How low can the lattice energy of rigid-ion WTe₃ be, over all crystal structures?

Ions are modelled as classical hard spheres with central point charges: W⁶⁺ of radius 0.6 Å and Te²⁻ of radius 2.2 Å. Two ions that don't overlap have the energy Z_i Z_j/r, with r in Å, so the unit is e²/(4πε₀ Å), about 14.4 eV. The radii only define a model, which needn't reproduce a real compound. Bound E₀, the infimum of the Ewald energy per formula unit over all periodic arrangements with the composition WTe₃, at any density and with any cell.

Bounds are rounded outwards (lower ones down, upper ones up). Gaps and the bounds on M come from the printed energy bounds.

Onsager spreads each charge over its ion's surface. By Newton's theorem no pair energy changes, and the total with the self-energies Z²/(2R) is a nonnegative field energy. So E₀ ≥ −(36/0.6 + 12/2.2)/2 ≈ −(60 + 5.4545)/2 ≥ −32.8. Shells of like sign may overlap, since that only lowers their repulsion. So the cations' shells can grow by δ if the anions' shrink by δ. The best δ solves 36/(0.6 + δ)² = 12/(2.2 − δ)², and δ = 1.18 gives E₀ ≥ −(36/1.78 + 12/1.02)/2 ≈ −(20.2247 + 11.7647)/2 ≥ −16.00.

The contact distances are W–W 1.2, W–Te 2.8, Te–Te 4.4, and the radius ratio is 0.27. Each structure type (or its antitype) below has its free parameters tuned within a range and is shrunk until ions touch. Only the nearest shells are listed.
type | Te around W | touching, to 0.5% | volume (Å³) | E, at most
ReO₃ | 6 at 3.11, 24 at 6.96 | Te–Te | 241 | −11.511
Y(OH)₃ (c/a = 0.75) | 3 at 3.21, 6 at 4.16 | Te–Te | 215 | −10.136
Na₃As (c/a = 1.6) | 2 at 3.59, 3 at 4.18 | Te–Te | 263 | −9.309
Li₃N (c/a = 0.9) | 2 at 3.43, 6 at 4.40 | Te–Te | 345 | −9.285
BiF₃ | 8 at 4.40, 6 at 5.08 | Te–Te | 262 | −8.708
AuCu₃ | 12 at 4.40, 24 at 7.62 | Te–Te | 241 | −8.696
The first is Pm-3m with a = 6.223, W at (0, 0, 0), Te at (1/2, 0, 0).
The ReO₃ type lies 4.489 above the better smearing bound. No shells overlap in it, so all of that is field energy.

More generally, replace each pair energy by a smooth h_ij(r) that is no larger beyond contact. If the matrix of Fourier transforms ĥ_ij(k) is positive semidefinite, the sum of h over all pairs and self-pairs is a sum of squares over k, so E₀ ≥ −[h_WW(0) + 3h_TeTe(0)]/2. A semidefinite program takes h_ij as a Gaussian-smoothed pair energy plus a polynomial in r² times a Gaussian, and interval arithmetic verifies it. Its dual is the relaxed optimum, a set of neighbour shells (uncertified, and counted only above 0.02 neighbours) that no crystal need have. Gaps are relative to the best lattice energy found.
method | Te touching W | h_WW(0), h_TeTe(0) | lower bound | gap | seconds (per Gaussian width)
ionic radii | – | 60.000, 1.818 | −32.8 | 185% | –
shifted radii | – | 20.225, 3.922 | −16.00 | 39% | –
degree 3 | 6.7 | 14.981, 3.623 | −12.93 | 12% | 0.2
degree 7 | 5.39 | 14.112, 3.636 | −12.510 | 8.7% | 0.2
degree 15 | 5.34 | 14.0803, 3.6300 | −12.486 | 8.5% | 0.5
degree 23 | 5.34 | 14.076, 3.631 | −12.485 | 8.5% | 0.8
So −12.485 ≤ E₀ ≤ −11.511.

nearest shells | relaxed optimum | ReO₃ type
W around W | 5.1 at 5.86, 11 at 7.40 | 6 at 6.22, 12 at 8.80
Te around W | 5.34 at 2.80, 26.3 at 6.29 | 6 at 3.11, 24 at 6.96
Te around Te | 11.7 at 4.40, 17 at 6.90 | 8 at 4.40, 6 at 6.22
Without the hard cores between like charges, the bound falls to −14.39, and the optimum has Te–Te pairs at 2.74.

Write E = −12M/2.8, so that M is an effective Madelung constant at the contact distance. The ReO₃ type has M ≥ 2.685, and no arrangement of these ions has M > 2.914. Its unlike ions are held 3.1113 apart, and referred to that distance its unrounded energy gives the usual Madelung constant 2.9847.